The best order of 7 unequal line charges on a ring

7 classical particles move on a circle of radius 1: 2 of kind A (charge q = 2), 3 of kind B (charge q = 3), 1 of kind C (charge q = 4) and 1 of kind D (charge q = 9). A pair at chord distance r adds −qq′ ln r. Find the order in the ground state, and enclose its energy E₀.

Bounds, including the cost of other orders, are rounded outwards (lower ones down, upper ones up), and the closest rival's energy down and its slack up. Percentages come from the printed bounds.

Clusters first. Each pair is best off diametrically opposite, which gives AA 1 × (−2.7726), AB 6 × (−4.1589), AC 2 × (−5.5452), AD 2 × (−12.4766), BB 3 × (−6.2383), BC 3 × (−8.3178), BD 3 × (−18.715), CD 1 × (−24.9533). So E₀ ≥ −188.54. The sum of a triple's three such pair energies has the minimum (certified as below) AAB −8.859 (×3), AAC −11.229 (×1), AAD −23.796 (×1), ABB −11.631 (×6), ABC −14.535 (×6), ABD −30.016 (×6), ACD −36.441 (×2), BBB −14.831 (×1), BBC −18.201 (×3), BBD −36.343 (×3), BCD −42.941 (×3). Each pair lies in 5 triples, and dividing the total by 5 gives E₀ ≥ −155.78. The 35 clusters of 4, divided by 10, give −134.75. The 21 clusters of 5, divided by 10, give −119.70.

In a fixed cyclic order a pair's angle θ stays between 0 and 2π, and with r = 2 sin(θ/2) its energy has a second derivative of at least (1/4)qq′. Under shifts δ with Σqδ = 0, the pairs' Taylor terms ½ × (1/4)qq′(δ − δ′)² add up to (13/4)Σqδ², as Σq = 26. So trial angles with net torques G (per radian) bound their whole order by E ≥ E_trial − Σ (1/13)G²/q. Take ABBCBAD at 0, 38.7, 82.5, 132, 181.8, 220.7, 290.4 degrees. For each later particle, a row gives the distance, the pair energy and the torque on that particle, each calculated from the angles.
A₁ | 0.6627, 2.468817, 8.5427 | 1.3187, −1.65984, 3.4208 | 1.8271, −4.8218, 1.7809 | 1.9998, −4.158143, −0.0471 | 1.8752, −2.514801, −0.7418 | 1.1414, −2.381028, −12.9493
B₂ | 0.746, 2.637562, 11.1941 | 1.4543, −4.494692, 5.664 | 1.8972, −5.763414, 1.5013 | 1.9997, −4.157969, −0.0524 | 1.6211, −13.043934, −9.7544
B₃ | 0.8373, 2.130595, 13.015 | 1.5242, −3.79327, 3.823 | 1.8684, −3.750523, 1.1456 | 1.941, −17.906669, −3.3534
C₄ | 0.8421, 2.062682, 12.9259 | 1.3981, −2.680794, 4.0918 | 1.9646, −24.309925, 3.4337
B₅ | 0.666, 2.43908, 8.4953 | 1.6242, −13.094868, 9.7007
A₆ | 1.1429, −2.403608, 12.9252
particle | G | slack
A₁ | −0.0062 | 1.5×10⁻⁶
B₂ | −0.0099 | 2.5×10⁻⁶
B₃ | −0.0153 | 6.0×10⁻⁶
C₄ | 0.0085 | 1.4×10⁻⁶
B₅ | 0.0071 | 1.3×10⁻⁶
A₆ | 0.0133 | 6.8×10⁻⁶
D₇ | 0.0025 | 5.3×10⁻⁸
The rows' pair energies sum to −13.066795 − 24.822447 − 23.319867 − 24.928037 − 10.655788 − 2.403608. The minimum for ABBCBAD is therefore in [−99.19657, −99.19654].

trial for ABBCBAD | lower | upper | gap/(Σ_pairs qq′)
equal spacing | −105.5 | −95.5 | 3.7%
equilibrium rounded to 5° | −99.36 | −99.11 | 0.092%
equilibrium rounded to 1° | −99.208 | −99.190 | 0.0066%
equilibrium rounded to 0.1° | −99.196564 | −99.196543 | 7.7×10⁻⁶%
Here Σ_pairs qq′ = 272. Measured from the final upper bound, the cluster bounds leave 33%, 21%, 13% and 7.5%.

The closest rival, ABBBCAD, taken at 0, 38.6, 82.2, 125.7, 175.4, 220.3, 290.4, has the torques −0.0216, 0.0234, −0.0211, 0.0145, 0.0176, −0.0102, −0.0026, so it can't go below its energy less its slack, −99.1785 − 0.0001 = −99.1786. Certifying all 30 orders (up to rotation and reflection) at their equilibria, in interval arithmetic, took 0.05 s. The table has the lowest 14 and the highest two.
rank | order | spacings, each to the nearest degree | E, at least
1 | ABBCBAD | 39, 44, 50, 50, 39, 70, 70 | −99.196554
2 | ABBBCAD | 39, 44, 44, 50, 45, 70, 70 | −99.1785
3 | ABBCABD | 39, 44, 49, 43, 38, 77, 70 | −99.1400
4 | AACBBBD | 32, 43, 49, 44, 45, 77, 69 | −99.1342
5 | ABACBBD | 39, 37, 43, 50, 45, 77, 70 | −99.1278
6 | ABCBABD | 39, 50, 49, 37, 38, 77, 70 | −99.1278
7 | ABBDABC | 37, 45, 77, 70, 39, 50, 43 | −99.1268
8 | AABCBBD | 32, 37, 49, 50, 45, 77, 69 | −99.1234
9 | ABBBDAC | 37, 43, 45, 77, 70, 45, 43 | −99.1080
10 | ABBCADB | 37, 43, 50, 45, 70, 77, 38 | −99.1076
11 | ABBACBD | 39, 43, 37, 43, 51, 78, 70 | −99.1056
12 | AABBCBD | 32, 37, 43, 50, 51, 78, 69 | −99.1006
13 | ABBDACB | 37, 45, 77, 70, 45, 49, 37 | −99.095
14 | ABABCBD | 38, 37, 37, 49, 51, 78, 70 | −99.093
29 | AABBCDB | 31, 36, 43, 51, 84, 77, 38 | −98.918
30 | AABBDCB | 30, 37, 44, 77, 84, 50, 37 | −98.902
The first equilibrium's energy is at most −99.196553. So −99.196554 ≤ E₀ ≤ −99.196553, and the ground state is ABBCBAD. Any inequivalent order costs at least 0.018 more, about 0.0066% of Σ_pairs qq′.